How many s, p, d and f electrons does Lr⁶⁵⁺ have?

Lr⁶⁵⁺ (strontium-like lawrencium) has 38 electrons and a fixed nucleus, with H = Σᵢ(−½∇ᵢ² − 103/rᵢ) + W (continuum, nonrelativistic, atomic units), where W sums 1/rᵢⱼ over 703 pairs. Let n count the electrons with orbital angular momentum l. Bound ⟨n⟩ in an exact ground state, of energy E.

Bounds are rounded outwards (lower ones down, upper ones up). The gap and percentages come from the printed numbers.

The Hartree–Fock determinant [Kr] 4d² ³F gives E ≤ −29975. So for any number t, a lower bound L on H + tn gives, in the ground state, t⟨n⟩ ≥ L − E ≥ L + 29975. Smearing the 38 electrons to Gaussians of width s lowers their repulsion, and their difference from a screening charge (charges q shaped like exp(−r²/a²)) has a positive Coulomb energy. Dropping that square gives Onsager's inequality W ≥ Σᵢu(rᵢ) − D, with u(r) = maxₛ[Σq erf(r/√(a² + s²))/r − 1/(√(2π)s)] and D = ΣΣqq′/√(π(a² + a′²)). That leaves independent electrons, whose lowest levels we add up. At t = 0, (q, a) = (1.6, 0.014), (5.5, 0.038), (16.6, 0.098), (14.1, 0.23) gives D ≤ 4927.45 (the unrounded sum of self-energies near 72.9, 318, 1122, 345 and cross terms near 245, 303, 110, 980, 375, 1056). At a few radii, with one term for each Gaussian and the smeared electron's self-energy last, adding the terms as rounded:

r | best s | u(r) | screened charge 103 − ru
0.01 | 0.010 | 94 + 155 + 189 + 69 − 40 = 467 | 98.3
0.02 | 0.013 | 69 + 143 + 187 + 69 − 31 = 437 | 94.3
0.05 | 0.022 | 31.8 + 98.2 + 172.2 + 67.8 − 18.1 = 351.9 | 85.4
0.1 | 0.036 | 16.0 + 54.6 + 136.9 + 64.4 − 11.1 = 260.8 | 76.9
0.2 | 0.068 | 8.0 + 27.5 + 81.5 + 53.7 − 5.9 = 164.8 | 70.0
0.5 | 0.20 | 3.20 + 10.99 + 33.15 + 27.63 − 1.99 = 72.98 | 66.5

Lower bounds on the filled levels of −½∇² − 103/r + u are 1s² −4852.01, 2s² −989.02, 2p⁶ −967.41, 3s² −362.19, 3p⁶ −351.60, 3d¹⁰ −331.78, 4s² −180.42, 4p⁶ −175.41, 4d² −166.40, so E ≥ −25384.40 − 4927.45 ≥ −30312. That gap, 337 or 1.1% of the upper bound's size, gets divided by t, so t can't be small, while a large t distorts the atom.

The term tn shifts every level of one l by t, so t > 0 bounds the count from below and t < 0 from above. Each time the screening is refitted and the levels are refilled. An l that the determinant leaves empty is only lowered. The table has the best t of a round series, and, if that gives information, a smaller and a larger one.

l | t | L | count
s | 100 | −29684 | ≥ 2.9
s | 200 | −29091 | ≥ 4.4
s | 500 | −27891 | ≥ 4.1
s | −50 | −30712 | ≤ 14.8
s | −100 | −31195 | ≤ 12.2
s | −200 | −32634 | ≤ 13.3
p | 100 | −29058 | ≥ 9.1
p | 200 | −27891 | ≥ 10.4
p | 500 | −26089 | ≥ 7.7
p | −100 | −32237 | ≤ 22.7
p | −200 | −34437 | ≤ 22.4
p | −500 | −43478 | ≤ 27.1
d | 70 | −29590 | ≥ 5.5
d | 150 | −28790 | ≥ 7.9
d | 300 | −28451 | ≥ 5.0
d | −100 | −32230 | ≤ 22.6
d | −200 | −34230 | ≤ 21.3
d | −500 | −42137 | ≤ 24.4
f | −70 | −30814 | ≤ 12.0
f | −150 | −31615 | ≤ 11.0
f | −300 | −34021 | ≤ 13.5

With the s levels lowered by 100, (q, a) = (1.8, 0.014), (5.5, 0.04), (18, 0.1), (12.7, 0.27) gives D ≤ 4867.84 and, per electron, the lower bounds 1s² −4951.97, 2s² −1090.56, 2p⁶ −968.96, 3s² −464.28, 3p⁶ −353.67, 3d¹⁰ −333.78, 4s² −281.57, 5s² −208.32, 4p⁶ −176.60, so H + tn ≥ −26326.58 − 4867.84 ≥ −31195. Compared with t = 0, the filling has 2 more in 5s, with 2 fewer in 4d. Hence the s count is ≤ (−31195 + 29975)/(−100) ≤ 12.2.

With the p levels lowered by 200, (q, a) = (1.7, 0.014), (6.4, 0.041), (19.2, 0.11), (10.5, 0.31) gives D ≤ 4755.35 and, per electron, the lower bounds 1s² −4857.68, 2p⁶ −1173.18, 2s² −994.68, 3p⁶ −556.37, 4p⁶ −378.40, 3s² −366.85, 3d¹⁰ −336.82, 5p⁴ −306.77, so H + tn ≥ −29681.40 − 4755.35 ≥ −34437. Compared with t = 0, the filling has 4 more in 5p, with 2 fewer in 4s and 2 fewer in 4d. Hence the p count is ≤ (−34437 + 29975)/(−200) ≤ 22.4.

With the d levels lowered by 200, (q, a) = (1.7, 0.014), (6, 0.041), (15.6, 0.098), (14.6, 0.22) gives D ≤ 5007.86 and, per electron, the lower bounds 1s² −4849.00, 2s² −985.89, 2p⁶ −964.26, 3d¹⁰ −529.50, 4d¹⁰ −365.26, 3s² −360.29, 3p⁶ −349.62, so H + tn ≥ −29221.24 − 5007.86 ≥ −34230. Compared with t = 0, the filling has 8 more in 4d, with 2 fewer in 4s and 6 fewer in 4p. Hence the d count is ≤ (−34230 + 29975)/(−200) ≤ 21.3.

Taking the best rows, and that each count lies between 0 and 38:

l | determinant | certified
s | 2 + 2 + 2 + 2 | 4.4 to 12.2
p | 6 + 6 + 6 | 10.4 to 22.4
d | 10 + 2 | 7.9 to 21.3
f | 0 | 0.0 to 11.0

The lower bounds account for 22.7 of the 38 electrons, or 60%. The table shows a positive mean count for s, p and d, and leaves that open for f.